The hyperfine ground state of a quantum dot with 150 nuclei

A spin 1/2, S₁, has H = Σ A S₁·I (model values, MHz) with 4 × ⁷⁵As (I = 3/2, A = 60), 4 × ²⁷Al (I = 5/2, A = 50), 6 × ²⁷Al (I = 5/2, A = 40), 6 × ⁷⁵As (I = 3/2, A = 15), 6 × ⁷¹Ga (I = 3/2, A = 4), 24 × ²⁷Al (I = 5/2, A = 3), 50 × ⁷¹Ga (I = 3/2, A = 2) and 50 × ¹¹⁵In (I = 9/2, A = 1). Bound the lowest energy E₀.

Bounds are rounded outwards (lower ones down, upper ones up), term by term in the sums for δ. Errors come from the printed bounds.

E₀ is at least the sum of the minima of H's parts, and for spins a ≤ b a dot product lies between −a(b+1) and ab. Nucleus by nucleus, E₀ ≥ −4×60×(1/2)×(3/2 + 1) − 4×50×(1/2)×(5/2 + 1) − 6×40×(1/2)×(5/2 + 1) − 6×15×(1/2)×(3/2 + 1) − 6×4×(1/2)×(3/2 + 1) − 24×3×(1/2)×(5/2 + 1) − 50×2×(1/2)×(3/2 + 1) − 50×1×(1/2)×(9/2 + 1) = −1601.

Call the groups' total spins S₂ to S₉. A star of bonds has no sign problem, so by Perron–Frobenius the ground state has each at its largest size, K = 4×3/2 = 6 for S₂, 4×5/2 = 10 for S₃, 6×5/2 = 15 for S₄, 6×3/2 = 9 for S₅, 6×3/2 = 9 for S₆, 24×5/2 = 60 for S₇, 50×3/2 = 75 for S₈ and 50×9/2 = 225 for S₉. Lieb–Mattis gives its total spin, S = |6 + 10 + 15 + 9 + 9 + 60 + 75 + 225 − 1/2| = 817/2. The collinear state gives E₀ ≤ −(1/2)×(60×6 + 50×10 + 40×15 + 15×9 + 4×9 + 3×60 + 2×75 + 1×225) = −1093, and group by group E₀ ≥ −60×(1/2)×(6 + 1) − 50×(1/2)×(10 + 1) − 40×(1/2)×(15 + 1) − 15×(1/2)×(9 + 1) − 4×(1/2)×(9 + 1) − 3×(1/2)×(60 + 1) − 2×(1/2)×(75 + 1) − 1×(1/2)×(225 + 1) = −1180.5.

Slice the couplings into nested layers, each with one coupling to a sum of spins S(…):
  10 S₁·S₂ ≥ −10×(1/2)×(6 + 1) = −35
  10 S₁·S(2,3) ≥ −10×(1/2)×(16 + 1) = −85
  25 S₁·S(2,3,4) ≥ −25×(1/2)×(31 + 1) = −400
  11 S₁·S(2,3,4,5) ≥ −11×(1/2)×(40 + 1) = −225.5
  S₁·S(2…6) ≥ −1×(1/2)×(49 + 1) = −25
  S₁·S(2…7) ≥ −1×(1/2)×(109 + 1) = −55
  S₁·S(2…8) ≥ −1×(1/2)×(184 + 1) = −92.5
  S₁·S(2…9) ≥ −1×(1/2)×(409 + 1) = −205
So E₀ ≥ −1123.

For spin 1/2 and A > 0 the ground state has every group up and the central spin down, mixed with single flip-flops. Its energy is −ΣAK/2 − δ, where the secular equation reads δ = Σ A²K/(2ΣAK + 2δ − A). Here 2ΣAK = 4372 and A²K = 60²×6 = 21600, 50²×10 = 25000, 40²×15 = 24000, 15²×9 = 2025, 4²×9 = 144, 3²×60 = 540, 2²×75 = 300, 1²×225 = 225. The right side falls with δ, so upper and lower bounds alternate, starting from half the largest A:
  δ ≤ 30 gives δ ≥ 21600/4372 + 25000/4382 + 24000/4392 + 2025/4417 + 144/4428 + 540/4429 + 300/4430 + 225/4431 ≥ 4.94 + 5.7 + 5.46 + 0.45 + 0.03 + 0.12 + 0.06 + 0.05 = 16.81
  δ ≥ 16.81 gives δ ≤ 21600/4345.62 + 25000/4355.62 + 24000/4365.62 + 2025/4390.62 + 144/4401.62 + 540/4402.62 + 300/4403.62 + 225/4404.62 ≤ 4.98 + 5.74 + 5.5 + 0.47 + 0.04 + 0.13 + 0.07 + 0.06 = 16.99
  δ ≤ 16.99 gives δ ≥ 21600/4345.98 + 25000/4355.98 + 24000/4365.98 + 2025/4390.98 + 144/4401.98 + 540/4402.98 + 300/4403.98 + 225/4404.98 ≥ 4.97 + 5.739 + 5.497 + 0.461 + 0.032 + 0.122 + 0.068 + 0.051 = 16.94
  δ ≥ 16.94 gives δ ≤ 21600/4345.88 + 25000/4355.88 + 24000/4365.88 + 2025/4390.88 + 144/4401.88 + 540/4402.88 + 300/4403.88 + 225/4404.88 ≤ 4.971 + 5.74 + 5.498 + 0.462 + 0.033 + 0.123 + 0.069 + 0.052 = 16.948
So E₀ ≥ −(4372/4 + 16.948) = −1109.948, and E₀ ≤ −1109.94.

From above, couple spins of sizes a and b to c (a ⊗ b → c), step by step. In a coupled state Sᵢ acts as gᵢS(X) (projection theorem), with g = 1 at first. Joining X to Y adds the energy G times the product S(X)·S(Y), where G = Σ A gᵢgⱼ over the bonds between them:
  Align S(2,3,4,5) to 40: g = 3/20 for spin 6, 9/40 for spin 9, 1/4 for spin 10 and 3/8 for spin 15.
  Align S(6,7,8,9) to 369: g = 1/41 for spin 9, 20/123 for spin 60, 25/123 for spin 75 and 25/41 for spin 225.
  S₁ with S(2,3,4,5), 1/2 ⊗ 40 → 79/2: product (1599.75 − 0.75 − 1640)/2 = −20.5, G = 60×(3/20) + 50×(1/4) + 40×(3/8) + 15×(9/40) = 39.875, energy −817.4375; g scales by (0.75 − 20.5)/1599.75 = −1/81 and 82/81.
  S(1…5) with S(6,7,8,9), 79/2 ⊗ 369 → 817/2: product (167280.75 − 1599.75 − 136530)/2 = 14575.5, G = 4×(−1/81)×(1/41) + 3×(−1/81)×(20/123) + 2×(−1/81)×(25/123) + 1×(−1/81)×(25/41) = −197/9963, energy −15563/54.
So E₀ ≤ −817.4375 − 15563/54 < −1105.6, with S = 817/2.

Diagonalizing 9 states certifies −1109.9425 ≤ E₀ ≤ −1109.9424 MHz. Measured from the upper end, and relative to the 16.9424 that it gains below the collinear state, the errors are 2898% for nuclei, 416% for groups, 77% for layers, 0.033% for δ's lower bound on E₀ and 26% for the coupled state. At total Sᶻ = 817/2, ⟨Sᶻ⟩ ≈ −0.492 for S₁, 5.998 for S₂, 9.997 for S₃, 14.998 for S₄, 9.000 for S₅, 9.000 for S₆, 60.000 for S₇, 75.000 for S₈ and 225.000 for S₉, which add up to it apart from rounding.